The order of the low levels of He₂H³⁺ (line with spacings R and 3R/2, R = 1.25 bohr)

Two electrons move in the continuum around fixed nuclei: H, He(1) and He(2) lie on a line in that order, with spacings R and 3R/2, where R = 1.25. In atomic units Ĥ = h₁ + h₂ + 1/r₁₂, with h = −∇²/2 − 1/r_H − 2/r_He(1) − 2/r_He(2). Energies omit the nuclear repulsion, 2/1.25 + 4/1.875 + 2/3.125 ≈ 4.373. The point group is C∞v, of whose rotations about the z axis only multiples of 45° are used to sort the states. Levels are numbered 1¹Σ⁺, 2¹Σ⁺, … in each sector. How much of their order can be proved?

Bounds are rounded outwards (lower ones down, upper ones up). Gaps come from the printed numbers.

The states of h below −0.56 are counted by the eigenvalues above 1 of its Birman–Schwinger kernel. Expanding that in 1950 Sturmians, with a bound on the rest, shows that eigenvalue number 32 is at most 0.972, so there are only 31: 11×σ + 6×π + 3×δ + φ. Gaussian orbitals |i⟩ approximate those, and 3×π + 5×σ + δ more allow for correlation. Bounds on their residuals prove h ≥ Σ eᵢ|i⟩⟨i| − 0.56(1 − P), where P projects on all 44. These are the main ones used below, with their radius about the centre of charge, their mean inverse distance from each kind of centre (which shows where they sit) and their e:

orbital | √⟨r²⟩ | ⟨1/r_H⟩ | ⟨1/r_He(1)⟩ | ⟨1/r_He(2)⟩ | e
1σ | 1.02 | 0.75 | 1.84 | 0.71 | −3.916
2σ | 1.51 | 0.46 | 0.79 | 1.83 | −3.306
3σ | 1.98 | 1.22 | 0.84 | 0.48 | −2.069
1π | 1.82 | 0.49 | 0.69 | 0.53 | −1.880
4σ | 2.3 | 0.43 | 0.66 | 0.55 | −1.546

Without repulsion a configuration has its bare energy, the sum of its e. A state with an electron outside P is only known to lie above −3.916 − 0.56 = −4.476, a ceiling on every bound from these orbitals. Bazley's projection restores part of the repulsion: by Cauchy–Schwarz, 1/r₁₂ is at least the operator that is (Q r₁₂ Q)⁻¹ on a set Q of configurations and 0 elsewhere, so that replacement lowers every level. Here Q holds all 1936 products, and the true Ĥ in the same space gives upper bounds (27 s). Each gap is relative to the level's distance below the one-electron ion at −3.913.

level | leading configuration (uncertified) | its bare energy | lower | upper | gap
1¹Σ⁺ | (1σ)² 77% | −3.916 − 3.916 = −7.832 | −6.958 | −6.922 | 1.2%
1³Σ⁺ | 1σ 2σ 99% | −3.916 − 3.306 = −7.222 | −6.708 | −6.694 | 0.50%
2¹Σ⁺ | 1σ 2σ 74% | −3.916 − 3.306 = −7.222 | −6.372 | −6.307 | 2.7%
3¹Σ⁺ | (2σ)² 78% | −3.306 − 3.306 = −6.612 | −5.666 | −5.594 | 4.3%
2³Σ⁺ | 1σ 3σ 95% | −3.916 − 2.069 = −5.985 | −5.430 | −5.417 | 0.86%
4¹Σ⁺ | 1σ 3σ 80% | −3.916 − 2.069 = −5.985 | −5.295 | −5.250 | 3.4%
1³Π | 1σ 1π 96% | −3.916 − 1.880 = −5.796 | −5.261 | −5.251 | 0.75%
1¹Π | 1σ 1π 91% | −3.916 − 1.880 = −5.796 | −5.196 | −5.177 | 1.5%
3³Σ⁺ | 1σ 4σ 89% | −3.916 − 1.546 = −5.462 | −5.009 | −4.998 | 1.0%
5¹Σ⁺ | 1σ 4σ 70% | −3.916 − 1.546 = −5.462 | −4.977 | −4.956 | 2.0%
4³Σ⁺ | 2σ 3σ 94% | −3.306 − 2.069 = −5.375 | −4.947 | −4.934 | 1.3%

The same calculation puts every other level at −4.891 or above, so exactly 5·1 + 1·2 + 4·3 + 1·6 = 25 states lie lower, counting each level's spin and spatial degeneracy. The proved order is 1¹Σ⁺ < 1³Σ⁺ < 2¹Σ⁺ < 3¹Σ⁺ < 2³Σ⁺ < {4¹Σ⁺, 1³Π} < 1¹Π < 3³Σ⁺ < 5¹Σ⁺ < 4³Σ⁺, with overlapping enclosures in braces.

Separate Temple–Lehmann bounds with correlated Gaussians narrow 1¹Σ⁺ to [−6.9256044, −6.9255201], 1³Σ⁺ to [−6.6952528, −6.6952334], 2¹Σ⁺ to [−6.31374, −6.31345] and 1³Π to [−5.25602, −5.25258].

Where one configuration makes up at least half of both a triplet and a singlet of the same symmetry, the best of these enclosures test Hund's rule. The means are those of the pure configuration in each spin:

configuration | levels | ⟨r₁₂⟩ | ⟨1/r₁₂⟩ | singlet − triplet | lower level
1σ 2σ | 1³Σ⁺, 2¹Σ⁺ | 2.09, 1.55 | 0.531, 0.916 | [0.3814934, 0.3818028] | triplet
1σ 3σ | 2³Σ⁺, 4¹Σ⁺ | 1.95, 1.78 | 0.604, 0.809 | [0.122, 0.180] | triplet
1σ 1π | 1³Π, 1¹Π | 2.03, 1.83 | 0.578, 0.705 | [0.05658, 0.07902] | triplet
1σ 4σ | 3³Σ⁺, 5¹Σ⁺ | 2.35, 2.31 | 0.495, 0.592 | [0.021, 0.053] | triplet